Gap of a deformed AKLT model on a decorated cubic lattice

Put a spin 3 on each vertex of degree 6 of the cubic lattice (the hubs), and 2 spins 1 along each edge. Ω is the valence-bond state with one spin-½ singlet on each bond, and with its amplitudes multiplied by √6/2 for each spin 1 in the state Sᶻ = 0. H sums, over neighbouring pairs, the projector on their states that never occur in Ω, which is its unique ground state. Bound the gap Δ on all large tori.

All bounds and ranges are rounded outwards (lower limits down, upper ones up).

A star is a hub with ℓ sites on each leg. Its zero-energy states are labelled by a free spin ½ at the end of each leg. Their Gram matrix is the hub's symmetrizer, with each site multiplying its leg's σᶻ by −1/7 and σˣ, σʸ by −3/7. Normalized to mean 1, it has the eigenvalues
ℓ = 1: 0.6665 (×5), 0.7663 (×18), 0.8433 (×9), 1.661 (×2), 2.081 (×2), 2.237 (×1), and others in between
ℓ = 2: 0.9339 (×5), 0.9555 (×18), 0.9765 (×9), 1.113 (×2), 1.183 (×2), 1.207 (×1), and others in between

Neighbouring stars share 2ℓ − 2 sites. Let δ be the cosine of the least nonzero angle between their zero-energy spaces, which such Gram matrices determine. The projectors P on the stars' excited states obey {P,P′} ≥ −δ(P + P′), and other pairs commute. So ΣP has a gap of at least 1 − 6δ:
ℓ | shared sites b | (3/7)ᵇ, for comparison | δ ≤ | 1 − 6δ ≥ | seconds
2 | 2 | 0.184 | 0.19 | −0.14 | 19

Upper bound. Act on Ω with Σ(−1)ⁱuᵢOᵢ over the spins 1 of one edge, which by symmetry gives a state orthogonal to it. On that edge and its two hubs, Ω is an unknown mixture within 36 zero-energy states, so the trial energy lies between the extreme eigenvalues of a problem of that size:
O | u | trial energy
Sᶻ | 1, 1 | 0.401 to 0.811
Sᶻ | 1, −1 | 0.248 to 1.001
S⁺ | 1, 1 | 0.245 to 0.741

So Δ ≤ 0.741, and these stars overlap too little to prove a gap.